Jaynes–Cummings–Hubbard model on the lattice of corner-sharing octahedra at filling 1

Each site of the infinite lattice of corner-sharing octahedra (the anion sites of a cubic perovskite) holds any number of photons a, and one two-level atom with lowering operator σ, so that n = a†a + σ†σ counts excitations. A site has 8 neighbours.
H = −Σ_⟨ij⟩ K_ij + Σ u_i, with K_ij = a_i†a_j + h.c. and u = −100(a†σ + σ†a).
Bound e, the lowest energy per site at mean density ⟨n⟩ = 1.

Bounds and percentage ranges are rounded outwards (lower ends down, upper ends up). Gaps and other percentages come from the printed numbers.

Anderson's bound writes H as a sum of overlapping cluster Hamiltonians h, each at least its lowest level. A chemical potential handles the density: replacing u by v = u + 53n shifts e by 53. Each h conserves N = Σ n, so small N can be diagonalized (levels at or near the minimum are rounded down, to certified floors). For the tail of large N, h is bounded by a sum of one-site floors, since ±K_ij ≤ n_i + n_j, and a tangent to the lower polariton, −100√n, gives u ≥ −75 − (100/3)n.
A bond has h = −K₁₂ + (1/8)(v₁ + v₂). On |σ, σ⟩, |a, σ⟩, |a, a⟩, |aσ, 0⟩, |a², 0⟩ (symmetrized) it is [53/4, −(25/2)√2, 0, 0, 0; −(25/2)√2, 53/4, −(25/2)√2, −1, 0; 0, −(25/2)√2, 53/4, 0, −2; 0, −1, 0, 53/4, −(25/2)√2; 0, 0, −2, −(25/2)√2, 53/4]. For N = 0…4 the lowest levels are 0, −6.385, −11.946, −11.89, −11.072. For whole n the floor is (35/24)n − 9.375 ≥ 1.4n − 9.375 on each end, so h ≥ 1.4N − 18.75, which is at least −11.75 from N = 5 on. So e ≥ −53 + 4 × (−11.946) ≥ −100.784.

Trial states bound e from above. The best Gutzwiller product of one-site states that was found has n = 1. On-site energy −100 and hopping 0 give e ≤ −100.000. Products of clusters of 2 sites, holding 1/8 of the bonds, give −100.012. Those of 3 sites, holding 1/4 of the bonds, give −100.025. Those of 4 sites, holding 5/16 of the bonds, give −100.032. A pair gas starts from n = 1 everywhere, each site in its lowest state, with energy −100. Exciting a bond to the normalized first-order correction to its two sites costs Δ = 58.82, with matrix element τ = 1.213. Let ψ be the square root of a distribution that excites disjoint bonds with weight y² each, y = 0.02. As ψ ≥ 0 and no off-diagonal element of H is positive, other hops can be dropped, and a bond that is excited with probability w adds at most w(Δ − 2τ/y). The monomer–dimer recursion gives w ≥ 0.0003976. With 4 bonds per site that adds at most −0.099, so e ≤ −100.099.

In the table, a cluster's bonds first have equal weights within a class, each with its share of its ends. Then each u, n and bond gets its own weight. The chemical potential is optimized for every entry. Sectors up to the listed N are certified one by one, on symmetric states, which hold the lowest level by Perron–Frobenius. An asterisk means that the tail's floor is reached, so a higher N could do better. Gaps from the reweighted bounds to −100.099 are relative to T = 0.193, the size of the retained hopping energy in the pair gas.
clusters | sites | N ≤ | states in the largest sector | e ≥ (equal) | e ≥ (reweighted) | gap | seconds
bonds | 2 | 18 | 37 | −100.784 | −100.784 | 355% | 0.06
pairs of adjacent bonds | 3 | 16 | 529 | −100.538 | −100.460 | 187% | 1
triangles | 3 | 8 | 51 | −100.455 | −100.455 | 184% | 0.1
two triangles on one bond | 4 | 13 | 1652 | −100.353 | −100.327* | 118% | 1

For the two triangles on one bond, leaving the weights of n, of u or of the bonds unoptimized gives −100.349, −100.353 or −100.338. With all weights free, also making equivalent sites agree on every P(n) up to n = 4 gives −100.322. Thus −100.322 ≤ e ≤ −100.099, and the Gutzwiller bound is too high by 51% to 167% of T.

With the hopping scaled by s, using reweighted two triangles on one bond (the Gutzwiller bound stays at −100):
s | e ≥
1/4 | −100.019
1/2 | −100.075
3/4 | −100.176 (limited by the tail)
5/4 | −100.531 (limited by the tail)
3/2 | −100.801
2 | −101.558
As e is concave in s, the true hopping energy at s = 1 is at least (−100.801 + 100.099)/0.5 = −1.404 and at most (−100.099 + 100.019)/0.75 < −0.106.